Forces and potentials from energy bounds for ¹A₁ and ³A₁ in HeH₄⁴⁺ (centred tetrahedron, R = 1 bohr)

Two electrons move in the continuum around fixed nuclei: He, H(2), H(3) and H(4) form a regular tetrahedron, at a distance R from H(1) at its centre, where R = 1. In atomic units Ĥ = h₁ + h₂ + 1/r₁₂, with h = −∇²/2 − 1/r_H(1) − 2/r_He − 1/r_H(2) − 1/r_H(3) − 1/r_H(4). Energies omit the nuclear repulsion, 3·1/1 + 2/1 + 3·1/1.633 + 3·2/1.633 ≈ 10.511. The point group is C3v, with H(1) at (0, 0, 0.17), He at (0, 0, −0.83) and H(2) at (0.94, 0, 0.50) and the others placed by symmetry. In each of the sectors ¹A₁ (totally symmetric) and ³A₁, the levels are E₀ ≤ E₁ ≤ …, with each multiplet counted once. What does an enclosure of E₀ prove about the exact state?

Bounds are rounded outwards (lower ones and ρ down, upper ones up), and the factor 2λ + 2c − s is rounded up. Relative widths come from the printed numbers.

Certified lower bounds on the levels of h include −5.240 (1a₁), −3.822 (2a₁), −2.349 (3a₁) and −2.019 (4a₁). Their sums bound the levels of Ĥ, as the repulsion is positive. Bazley's projection, 1/r₁₂ ≥ (Q r₁₂ Q)⁻¹ with Q spanned by the pairs of 36 orbitals, restores part of it:

sector | some low configurations without repulsion | Bazley's E₀ ≥ | Bazley's E₁ ≥
¹A₁ | (1a₁)² −10.480, 1a₁ 2a₁ −9.062, (2a₁)² −7.644 | −9.465 | −8.029
³A₁ | 1a₁ 2a₁ −9.062, 1a₁ 3a₁ −7.589, 1a₁ 4a₁ −7.259 | −8.382 | −7.056

A normalized ψ of K correlated Gaussians has λ = ⟨Ĥ⟩ and r = (Ĥ − λ)ψ. Even with half its kinetic energy, h is certified to stay above −7.4. So with T the electrons' kinetic energy and any s > 0, Ĥ + c ≥ (T + s)/2 for c = 14.8 + s/2. Given ρ ≤ E₁ and μ ≥ ⟨r|(Ĥ + c)⁻¹|r⟩, the weighted Temple inequality bounds λ − E₀ by ε = μ(ρ + c)/(ρ − λ). Where Bazley's bound on E₀ is closer, ε is the distance to that. The part χ of ψ orthogonal to the exact state lies above ρ and has ⟨χ|Ĥ − E₀|χ⟩ ≤ ε, so ‖χ‖² ≤ b = ε/(ρ − λ) and ⟨χ|T|χ⟩ ≤ τ = 2ε + (2λ + 2c − s)b. By hydrogen's inequality ⟨χ|1/r|χ⟩ ≤ ‖χ‖‖∇χ‖, its 1/r₁₂ is at most √(bτ), and its Σ1/r over both electrons twice that. For an operator A ≥ 0, √⟨A⟩ obeys the triangle inequality, so the exact mean lies between the two values (√⟨ψ|A|ψ⟩ ± √⟨χ|A|χ⟩)², once the larger is divided by 1 − b. Each step is rounded outwards, with μ covering the rounding of λ, and each ± has one more unit in its last digit for the rounding of the root before it.

¹A₁ has ρ = −8.029, s = 2 and c = 15.8. Some smaller bases give:

K | λ | μ | ε | b | τ | √(T in ψ) ± √τ | exact T
16 | −9.4031 | 0.0163 | 0.0619 | 0.0451 | 0.611 | 1.795 ± 0.783 | [1.0, 7.0]
32 | −9.4085 | 0.00246 | 0.0139 | 0.0101 | 0.137 | 1.798 ± 0.372 | [2.0, 4.8]
64 | −9.40938 | 0.000328 | 0.00185 | 0.00135 | 0.0183 | 1.798 ± 0.137 | [2.75, 3.75]

At K = 128 (45 s), λ = −9.409485 and μ = 3.01×10⁻⁵. Rounding up, ε = 0.000170, b = 0.000170/1.380485 = 0.000124, τ = 2·0.000170 + 10.79·0.000124 = 0.00168 and √(bτ) = 0.000457.

A | mean in ψ | its root ± √(bound in χ) | exact mean | relative width
T | 3.23414 | 1.7984 ± 0.0411 | [3.08, 3.39] | 9.6%
1/r₁₂ | 0.97857 | 0.9892 ± 0.0215 | [0.936, 1.022] | 8.8%
Σ1/r_H(1) | 2.81109 | 1.6766 ± 0.0304 | [2.70, 2.92] | 7.8%
Σ1/r_He | 2.91565 | 1.7075 ± 0.0304 | [2.81, 3.03] | 7.5%
Σ1/r_H(2) | 1.65993 | 1.2884 ± 0.0304 | [1.58, 1.74] | 9.6%

³A₁ has ρ = −7.056, s = 2 and c = 15.8. Some smaller bases give:

K | λ | μ | ε | b | τ | √(T in ψ) ± √τ | exact T
16 | −8.3627 | 0.0141 | 0.0193 | 0.0148 | 0.230 | 2.038 ± 0.481 | [2.4, 6.5]
32 | −8.3674 | 0.00246 | 0.0146 | 0.0112 | 0.174 | 2.038 ± 0.419 | [2.6, 6.2]
64 | −8.36834 | 0.000334 | 0.00223 | 0.00170 | 0.0264 | 2.038 ± 0.164 | [3.5, 4.9]

At K = 128 (49 s), λ = −8.368454 and μ = 3.48×10⁻⁵. Rounding up, ε = 0.000232, b = 0.000232/1.312454 = 0.000177, τ = 2·0.000232 + 12.87·0.000177 = 0.00275 and √(bτ) = 0.000698.

A | mean in ψ | its root ± √(bound in χ) | exact mean | relative width
T | 4.15394 | 2.0381 ± 0.0526 | [3.94, 4.38] | 11%
1/r₁₂ | 0.66994 | 0.8185 ± 0.0266 | [0.627, 0.715] | 13%
Σ1/r_H(1) | 2.46324 | 1.5695 ± 0.0375 | [2.34, 2.59] | 10%
Σ1/r_He | 2.91160 | 1.7063 ± 0.0375 | [2.78, 3.05] | 9.3%
Σ1/r_H(2) | 1.63530 | 1.2788 ± 0.0375 | [1.54, 1.74] | 12%

The total energy E is E₀ ∈ [λ − ε, λ] plus the centres' own [10.5113, 10.5114]. The virial theorem gives the force on a uniform stretch, −R dE/dR = E + ⟨T⟩:

state | E | E + ⟨T⟩ | dE/dR | the frame tends to
¹A₁ | [1.1016, 1.1020] | [4.1816, 4.4920] | [−4.50, −4.18] | expand
³A₁ | [2.1426, 2.1430] | [6.0826, 6.5230] | [−6.53, −6.08] | expand

The exact means are ordered (with overlapping ones in braces) as follows.
T: ¹A₁ < ³A₁
1/r₁₂: ³A₁ < ¹A₁
Σ1/r_H(1): ³A₁ < ¹A₁
Σ1/r_He: {³A₁, ¹A₁}
Σ1/r_H(2): {³A₁, ¹A₁}